Error bounds on the quadrupole moment Θ_xx of 2-fluoropyrrole

2-Fluoropyrrole, C₄H₄FN, is the planar ring NH–C(F)–CH–CH–CH, numbered 1 to 5 in that order, with F6 on C2. The ring atoms lie on a circle in the yz plane, with z pointing from its centre to N1 and numbers increasing from +z towards +y, and outside bonds are radial. It has N1–C2 = 1.36, C2–C3 = 1.38, C3–C4 = 1.43, C4–C5 = 1.38, C5–N1 = 1.38, C2–F6 = 1.33, N–H = 1.01 and C–H = 1.09 Å. Ĥ is the Coulomb Hamiltonian of 8 π electrons (36 more are frozen) in 6 orbitals: π₁² π₂² π₃² π₄² of Hartree–Fock (RHF) in cc-pVDZ, and the 2 virtual π combinations closest to the STO-3G space. Its rounded integrals define a finite-basis problem, not the continuum one. Energies are in mEh, with totals counted from E(RHF) = −307.675 Eh. The Fock levels are π₁ −709 (81% on F6), π₂ −570 (48% on N1), π₃ −358, π₄ −297 (37% on C5), π₅ 281 (32% on C2) and π₆ 359 (36% on C4). Percentages are uncertified weights of orbitals on atoms and, below, of vectors in excitations i → a of the RHF determinant (only the largest are listed).

ψ is the lowest of 105 ¹A′ states (in Cs), and A is the quadrupole moment Θ_xx, ½Σq(3x² − r²) over all charges q, about the centre of nuclear charge (in ea₀²). Operators are projected on these states. Atomic orbitals are the valence STO-3G functions, projected on the active orbitals and Löwdin-orthogonalized. Enclose ⟨A⟩ in ψ from the means E, a and standard deviations σ, Δ of Ĥ, A in trial states φ: Ritz vectors in the Hartree–Fock determinant's Krylov spaces. A sharp floor under the second level may be used. Bounds are rounded outwards. Widths are taken from the printed bounds; other table entries, intermediate steps and diagnostics use unrounded values.

As an exception, ratios quoted in the text come from the printed numbers. Bounds on sin θ and the margin after ± are rounded up, and the worst-case cos θ down.

The one-electron matrix of A has the rounded eigenvalues −0.51, 1.16, 1.31, 2.99, 3.89, 6.74, and the nuclei and frozen electrons add −26.01. Filling the unrounded ones from either end with 4 pairs gives A₋ = −16.1 ≤ A ≤ A₊ = 3.9. Shell by shell, RHF gives −26.006 (nuclei and frozen electrons) + 2×5.473 (π₁) + 2×1.558 (π₂) + 2×1.664 (π₃) + 2×1.819 (π₄) ≈ −4.98. The determinant's Δ² = 2×0.986² (π₁ → π₅) + 2×0.765² (π₄ → π₅) + 2×0.650² (π₃ → π₆) + 2×0.616² (π₁ → π₆) + 2×0.259² (π₃ → π₅) + 2×0.232² (π₄ → π₆) + … ≈ 2.23², and its σ² = 200² is 20% π₃ π₄ → π₅ π₆, 16% π₄² → π₅² and 13% π₄² → π₆². The second ¹A′ level (44% π₃ → π₅), rounded down, is β = 273. A verified Cholesky factorization of Ĥ − β plus a rank-one term proves that only ψ lies below it (this step needs the whole matrix, and is not timed below).

Write ψ = φ cos θ + χ sin θ, with χ ⊥ φ. Any admixture of levels above β adds to the spread of φ's energy, so (Temple, Eckart) tan θ ≤ σ/(β − E), which for Krylov 2 is 73.67/(273 + 42.3): at worst, sin θ = 0.228 and cos θ = 0.9736. If B ⪰ 0 has mean b in φ, Cauchy–Schwarz gives ⟨B⟩ ≥ ⟨ψ|B|φ⟩²/b ≥ (b cos θ − Δ sin θ)²/b for a positive bracket (Weinhold). Here a = −4.89 and Δ = 2.103. For B = A + 16.1 the bracket is 11.21×0.9736 − 2.103×0.228 = 10.43, so ⟨A⟩ ≥ −16.1 + 10.43²/11.21 ≈ −6.4. For B = 3.9 − A the bracket is 8.79×0.9736 − 2.103×0.228 = 8.08, so ⟨A⟩ ≤ 3.9 − 8.08²/8.79 ≈ −3.5. Without Δ, the bound a ± (A₊ − A₋) sin θ = −4.89 ± 4.55 is 3.1 times as wide.

The same steps for each trial state, with the milliseconds taken to find it, give:
φ | dimension | ms | E | σ | a | Δ | sin θ ≤ | lower | upper
RHF | 1 | <0.1 | 0.0 | 200 | −4.98 | 2.23 | 0.592 | −10.9 | 0.1
Krylov 2 | 2 | 0.2 | −42.3 | 73.7 | −4.89 | 2.10 | 0.228 | −6.4 | −3.5
Krylov 4 | 4 | 0.3 | −46.6 | 14.7 | −4.87 | 2.09 | 0.0461 | −5.09 | −4.66
Krylov 6 | 6 | 0.4 | −46.8 | 3.95 | −4.88 | 2.08 | 0.0124 | −4.93 | −4.82
Krylov 8 | 8 | 0.5 | −46.8 | 1.27 | −4.880 | 2.08 | 0.00398 | −4.897 | −4.863
Krylov 12 | 12 | 0.7 | −46.8 | 0.127 | −4.8815 | 2.08 | 0.000396 | −4.8832 | −4.8799
Krylov 16 | 16 | 0.9 | −46.8 | 0.00746 | −4.88160 | 2.08 | 2.34×10⁻⁵ | −4.88171 | −4.88150

The RHF value, −4.9769101, is first excluded by Krylov 6, and Krylov 16 proves that correlation in this space raises ⟨A⟩ by 0.09520 to 0.09542 ea₀². ⟨A⟩ is negative, as Krylov 2 is the first to prove. The width at Krylov 16 is 0.22% of 0.0953, the distance from RHF's −4.9769 to the uncertified true −4.8816.

Diagonalization (uncertified) gives E₀ = −46.79 and ⟨A⟩ = −4.881596, and locates the slack. For some of the trial states, the table compares the bound on sin θ that an exact E₀ would allow with the true value, and then shows what the error χ is made of and how much it changes ⟨A⟩:
φ | E − E₀ | Eckart's √((E − E₀)/(β − E₀)) | true sin θ | χ | unsigned cosine of χ and (A − a)φ | linear term, sin 2θ ⟨χ, Aφ⟩ | ⟨A⟩ − a
Krylov 2 | 4.4 | 0.12 | 0.070 | 80% doubles | 0.011 | 0.0034 | 0.011
Krylov 4 | 0.17 | 0.023 | 0.015 | 54% doubles | 0.14 | −0.0088 | −0.0086
Krylov 6 | 0.016 | 0.0070 | 0.0053 | 83% singles | 0.23 | −0.0051 | −0.0051
Krylov 8 | 0.0014 | 0.0022 | 0.0015 | 58% singles | 0.27 | −0.0017 | −0.0017
Krylov 12 | 1.4×10⁻⁵ | 0.00021 | 0.00016 | 73% singles | 0.070 | −4.8×10⁻⁵ | −4.8×10⁻⁵

At Krylov 4, the bound on sin θ is 3.1 times the truth: it allows for an error only 320 above E₀, while the root-mean-square excitation is 974. For Krylov 4, (A − a)φ is 90% singles and χ mainly doubles, and taking the two as parallel overstates the linear term 7.1-fold.

With Krylov 16's sin θ ≤ 2.34×10⁻⁵, other observables are bounded too:
observable | range | RHF | a | Δ | lower | upper
C2–C3 π bond order, ½(u†v + v†u) summed over spin, for their atomic p_x orbitals u and v | [−1, 1] | 0.7593 | 0.725005 | 0.410 | 0.724985 | 0.725025
π population of N1, the number of electrons in its atomic orbital | [0, 2] | 1.6283 | 1.628915 | 0.519 | 1.628890 | 1.628940